Temple and Schur bounds for Ni₃Cr₂ as a 5-site fragment of the honeycomb lattice

Sites 1, 2, 3 are Ni²⁺ (s = 1); sites 4, 5 are Cr³⁺ (s = 3/2). H = Σ J Sᵢ·Sⱼ over 4 bonds (model values, cm⁻¹):
J = 25 on 2–4
J = 20 on 3–4
J = 18 on 3–5
J = −8 on 1–3
Bound E(S), the lowest energy of total spin S, and find the ground state's spin.

Bounds are rounded outwards (lower ones down, upper ones up), and the squared elements w and the terms of Schur's sum are rounded up. Errors and differences come from the printed numbers.

With S(…) summing spins, H is H₀ = 25 S₂·S₄ + 18 S(2,4,5)·S₃ plus V = −8 S₁·S₃ − 18 S₂·S₃ + 2 S₃·S₄. If S(2,4), S(2,4,5) and S(2,3,4,5) have spins a, b and c, H₀ has Kambe's levels ε = 12.5 a(a+1) − 9 b(b+1) + 9 c(c+1) − 89.875. Piece by piece,
  −8 S₁·S₃ ≥ −8×1×1 = −8
  −18 S₂·S₃ ≥ −18×1×1 = −18
  2 S₃·S₄ ≥ −2×1×(3/2 + 1) = −5
So V ≥ −8 − 18 − 5 = −31.

By Weyl, a sector's nth level is at least its nth ε − 31; ρ is this bound for n = 2. Its first Kambe state has ⟨H⟩ = η ≥ E, where each bond of V adds J × projection factors × the dot product of the groups it joins. V's squared elements w to other states follow from 6j symbols, and only nonzero ones are listed. Temple gives E ≥ η − Σw/(ρ − η) if η < ρ. The Schur complement gives E ≥ L if L < ρ and Σ w/(ε − 31 − L) ≤ η − L.

S = 0, 7 multiplets: (a, b, c) = (1/2, 2, 1) at ε = −116.5, (1/2, 1, 1) at −80.5, (3/2, 2, 1) at −79, (3/2, 1, 1) at −43, …
  η = −116.5 − 8×(−1/2)×(−2) − 18×(−1/6)×(−3) + 2×(5/12)×(−3) = −136, and ρ = −111.5.
  To (1/2, 1, 1) at −80.5: w = (−2×18 − 5×2)²×5/144 < 73.48
  To (3/2, 2, 1) at −79: w = (−18 − 2)²×5/8 = 250
  To (3/2, 1, 1) at −43: w = (−18 − 2)²×5/72 < 27.78
  Temple: E ≥ −136 − 351.26/24.5 ≥ −150.34, worse than Weyl's −147.5.
  Schur: L = −145.58 works, as 73.48/34.08 + 250/35.58 + 27.78/71.58 ≤ 2.157 + 7.027 + 0.389 = 9.573 ≤ 9.58.

S = 1, 18 multiplets: (a, b, c) = (1/2, 2, 1) at ε = −116.5, (1/2, 1, 0) at −98.5, (3/2, 3, 2) at −97, (1/2, 1, 1) at −80.5, …
  η = −116.5 − 8×(−1/2)×(−1) − 18×(−1/6)×(−3) + 2×(5/12)×(−3) = −132, and ρ = −129.5.
  To (1/2, 1, 1) at −80.5: w = (−2×18 − 5×2)²×5/144 < 73.48
  To (1/2, 2, 2) at −80.5: w = 8²×3/4 = 48
  To (3/2, 2, 1) at −79: w = (−18 − 2)²×5/8 = 250
  To (3/2, 1, 1) at −43: w = (−18 − 2)²×5/72 < 27.78
  Temple: E ≥ −132 − 399.26/2.5 ≥ −291.71, worse than Weyl's −147.5.
  Schur: L = −143.62 works, as 73.48/32.12 + 48/32.12 + 250/33.62 + 27.78/69.62 ≤ 2.288 + 1.495 + 7.437 + 0.4 = 11.62 ≤ 11.62.

S = 2, 21 multiplets: (a, b, c) = (1/2, 2, 1) at ε = −116.5, (3/2, 3, 2) at −97, (1/2, 1, 1) at −80.5, (1/2, 2, 2) at −80.5, …
  η = −116.5 − 8×(−1/2) − 18×(−1/6)×(−3) + 2×(5/12)×(−3) = −124, and ρ = −128.
  To (1/2, 1, 1) at −80.5: w = (−2×18 − 5×2)²×5/144 < 73.48
  To (1/2, 2, 2) at −80.5: w = 8²×27/20 = 86.4
  To (3/2, 2, 1) at −79: w = (−18 − 2)²×5/8 = 250
  To (3/2, 1, 1) at −43: w = (−18 − 2)²×5/72 < 27.78
  Temple fails, as η ≥ ρ.
  Schur: L = −138.91 works, as 73.48/27.41 + 86.4/27.41 + 250/28.91 + 27.78/64.91 ≤ 2.681 + 3.153 + 8.648 + 0.428 = 14.91 ≤ 14.91.

Diagonalization certifies −140.9776 ≤ E(0) ≤ −140.9775. Errors from that upper end, relative to η − E ≈ −136 + 140.9775 = 4.9775, with Schur and Ritz keeping the lowest Kambe states exactly:
  Weyl: ≥ −147.5 (131%)
  Temple: ≥ −150.34 (188%)
  1 state: ≥ −145.58 (92%), ≤ −136 (100%)
  2 states: ≥ −143.99 (61%), ≤ −137.07 (79%)
  3 states: ≥ −141.20 (4.5%), ≤ −140.67 (6.2%)
  5 states: ≥ −140.996 (0.37%), ≤ −140.939 (0.77%)
  6 states: ≥ −140.9787 (0.024%), ≤ −140.9747 (0.056%)
Second-order perturbation theory, −136 − 73.48/36 − 250/37.5 − 27.78/73.5 ≈ −145.09, is too low by 83% of η − E.

For other spins Weyl gives E(3) ≥ −128 from (3/2, 3, 2), E(4) ≥ −83.5 from (5/2, 4, 3), E(5) ≥ −11.5 from (5/2, 4, 4), and no less for the rest. That leaves S = 0 and 1 open. With every sector diagonalized, E(0) ≤ −140.9775 and any other spin has E ≥ −138.095, so 0 is lowest, by at least 2.8825 cm⁻¹.